A particle in a convex heptagon

The vertices are A(1, 0), B(6, 0), C(8, 2), D(8, 5), E(4, 7), F(0, 5) and G(0, 1). Bound the lowest eigenvalue λ of the continuum −∇² with hard walls.

Bounds are rounded outwards (lower ones down, upper ones up), and mean energies are rounded up. Gaps and errors come from the printed bounds.

Each side has a linear function d that vanishes on it, and a point's distance from it is d/|∇d|.

side | function | length | value at (4, 3) | length/distance
AB | d₁ = y | 5 | 3 | 5/3
BC | d₂ = y + 6 − x | 2√2 | 5 | 4/5
CD | d₃ = 8 − x | 3 | 4 | 3/4
DE | d₄ = 18 − x − 2y | 2√5 | 8 | 5/4
EF | d₅ = x + 10 − 2y | 2√5 | 8 | 5/4
FG | d₆ = x | 4 | 4 | 1
GA | d₇ = x + y − 1 | √2 | 6 | 1/3

The area is S = 45.5, the perimeter P = 25.187, and the last column adds up to Q = 7.0500. As 4d₁ + d₄ + d₅ = 28, the inradius is R ≤ 28/(4 + √5 + √5) ≤ 3.305. With j = 2.4048255… the first zero of J₀, the classical inequalities for convex regions give:

name | inequality | bound
Hersch | λ ≥ (π/2R)² | 0.2258
Makai | λ ≥ (πP/4S)² | 0.1890
Faber–Krahn | λ ≥ πj²/S | 0.3993
Pólya–Szegő | λ ≤ j²Q/2S | 0.4481
Pólya | λ ≤ (πP/2S)² | 0.7561

Next, |∇ψ|² = (∂yψ)² + (∂xψ)². The longest chords in these directions are 7×(0, 1) (between E and (4, 0)) and 8×(1, 0) (between F and D). On a chord t×v, the squared derivative along v costs at least π²/t², so λ ≥ π²(1/49 + 1/64) ≥ 0.3556.

Barta's bound is the infimum of −∇²φ/φ for a positive φ. With φ = d₁^0.7 d₂^0.4 d₃^0.7 d₄^0.6 d₅^0.6 d₆^0.7 d₇^0.4 that ratio is

0.21/d₁² + 0.48/d₂² + 0.21/d₃² + 1.2/d₄² + 1.2/d₅² + 0.21/d₆² + 0.48/d₇² − 0.56/(d₁d₂) + 1.68/(d₁d₄) + 1.68/(d₁d₅) − 0.56/(d₁d₇) − 0.56/(d₂d₃) + 0.48/(d₂d₄) + 1.44/(d₂d₅) + 0.56/(d₂d₆) − 0.84/(d₃d₄) + 0.84/(d₃d₅) + 0.98/(d₃d₆) + 0.56/(d₃d₇) − 2.16/(d₄d₅) + 0.84/(d₄d₆) + 1.44/(d₄d₇) − 0.84/(d₅d₆) + 0.48/(d₅d₇) − 0.56/(d₆d₇).

Exact Bernstein coefficients on 10 triangles show it to be at least 0.305. At (3.9, 2.9), where d = (2.9, 5, 4.1, 8.3, 8.1, 3.9, 5.8), it is 0.3064. This bound is below Faber–Krahn's.

Crouzeix–Raviart elements prove λ₂ ≥ 0.932, so Temple's bound is mean − variance/(0.932 − mean). The trial states are d₁d₂d₃d₄d₅d₆d₇ times a polynomial. The mean energy and variance below belong to the polynomial that is best for Temple, and Rayleigh's upper bound has its own.

degree | terms | mean | variance | Temple | Rayleigh | gap/Rayleigh | time
0 | 1 | 0.45122 | 0.0691 | 0.3074 | 0.45122 | 32% | 6 ms
1 | 3 | 0.4556 | 0.0698 | 0.3090 | 0.4397 | 30% | 8 ms
2 | 6 | 0.4362 | 0.0535 | 0.3282 | 0.4250 | 23% | 10 ms
4 | 15 | 0.4339 | 0.0369 | 0.3598 | 0.4206 | 14% | 30 ms
6 | 28 | 0.42843 | 0.02753 | 0.3737 | 0.4194 | 11% | 30 ms
8 | 45 | 0.42582 | 0.0214 | 0.3835 | 0.41901 | 8.5% | 40 ms

Lehmann–Goerisch with 726 quintic finite-element functions gives 0.4187504 ≤ λ ≤ 0.4187515. Measured from the latter, Temple's error at degree 8 is about 140 times Rayleigh's. At G, with 135.0°, ψ grows as r^1.33, but these polynomials as r².